10 repelling beads joined by 12 springs

Classical beads a to j move in three dimensions. Each of the springs ab, bc, bf, cd, ch, ci, de, ef, fg, fi, gh, ij has the energy r²/2, and each of the 45 pairs of beads adds −ln r, r being their distance. Springs can cross. Enclose the lowest energy E₀.

Bounds are rounded outwards (lower ones down, upper ones up), the best c down, and energies in other dimensions up. Unless stated otherwise, gaps come from the printed bounds, and shares of the gap are rounded so that they add up.

For any w > 0, −ln r ≥ m(w) − wr²/2 with m = (1 + ln w)/2, and equality at w = 1/r². Giving each pair a weight w leaves Σ m(w) plus a quadratic form in the positions, with the matrix Ω = L − L(w), where L is the springs' graph Laplacian and L(w) that of the weights. So Ω ⪰ 0 proves E₀ ≥ Σ m(w).

Equal weights. The degrees are 1, 3, 4, 2, 2, 4, 2, 2, 3, 1, and det(λ − L) = λ(λ − 1)(λ − 2)(λ − 3)(λ − 5)(λ² − 4λ + 2)(λ³ − 9λ² + 20λ − 10). Its lowest nonzero root, 0.58579, must cover the eigenvalue 10w of L(w), so w = 0.05857 (rounded down) and E₀ ≥ −41.35.

Paths. There are 12, 20, 12, 1 pairs at graph distances D = 1, 2, 3, 4. Try w = c/D². By Cauchy–Schwarz a pair's r² is at most D times the sum of r² along a shortest path, so it loads each spring there by c/D, shared equally among such paths. The loads, divided by c, are
bc bf ci fi: 1 + 4/2 + 3/3 + (1/2)/4 = 4.125
cd ch ef fg: 1 + 4/2 + 3/3 = 4
ab ij: 1 + 2/2 + 5/3 + 1/4 = 3.9167
de gh: 1 + 2/2 + 1/3 = 2.3333
Loads up to 1 keep Ω ⪰ 0, so c ≈ 0.2424. The unrounded c gives m ≈ −0.2085, −0.9017, −1.3071, −1.5948 and E₀ ≥ −37.82. Testing Ω directly allows c = 0.3056, for −32.61.

Free weights. E is convex in the Gram matrix of the beads, so its minimum in 9 dimensions is easy to find, and its unrounded distances give the best w, here rounded down.
pairs | D | r | w | m | r in 3D
ab ij | 1 | 2.029 | 0.242 | −0.2094 | 2.03
bc bf ci fi | 1 | 2.039 | 0.24 | −0.2136 | 1.59–2.40
cd ch ef fg | 1 | 2.040 | 0.24 | −0.2136 | 2.01–2.13
de gh | 1 | 1.320 | 0.574 | 0.2224 | 1.23
ac af cj fj | 2 | 3.999 | 0.0625 | −0.8863 | 3.58–4.42
bd be bg bh di ei gi hi | 2 | 3.273 | 0.0933 | −0.6860 | 2.94–3.77
bi | 2 | 3.124 | 0.102 | −0.6414 | 2.94
ce cg df fh | 2 | 2.470 | 0.163 | −0.4070 | 2.24–2.57
cf | 2 | 1.469 | 0.463 | 0.1150 | 1.25
dh eg | 2 | 3.365 | 0.0882 | −0.7141 | 3.29
ad ae ag ah dj ej gj hj | 3 | 5.017 | 0.0397 | −1.1132 | 4.58–5.70
ai bj | 3 | 4.937 | 0.041 | −1.0971 | 4.70
dg eh | 3 | 3.615 | 0.0765 | −0.7852 | 3.28–3.73
aj | 4 | 6.484 | 0.0237 | −1.3711 | 6.10
Ω has the diagonal 0.41, 1.762, 2.126, 0.592, 0.592, 2.126, 0.592, 0.592, 1.762, 0.41, and exact elimination finds only the positive pivots 0.410, 0.359, 0.959, 0.284, 0.007, 0.356, 0.007, 0.004, 0.005. So E₀ ≥ −28.34. Weights of 14 digits (<0.01 s) give −28.31, and with the best of 150 descents in 3D,
−28.31 ≤ E₀ ≤ −27.86.

Relative to the spring energy, which the virial theorem fixes at 22.5, the gap is 60% with equal weights, 44% with paths, 21% with the best c and 2.0% with free weights. The relaxed optimum spans 4 dimensions (numerically), with Σx² = 25.9, 17.1, 11.3, 2.82 along its principal axes. The trial has Σx² = 25.5, 21.7, 10.5. Of the gap, from unrounded values, 3.8% is the quadratic form Ω, and the tangents lose 96.2%, led by the rows of bc (37.3%), bd (17.2%) and ad (12.8%). The best energies found in 1D (−17.94) and in 2D (−27.00) obey the same bound.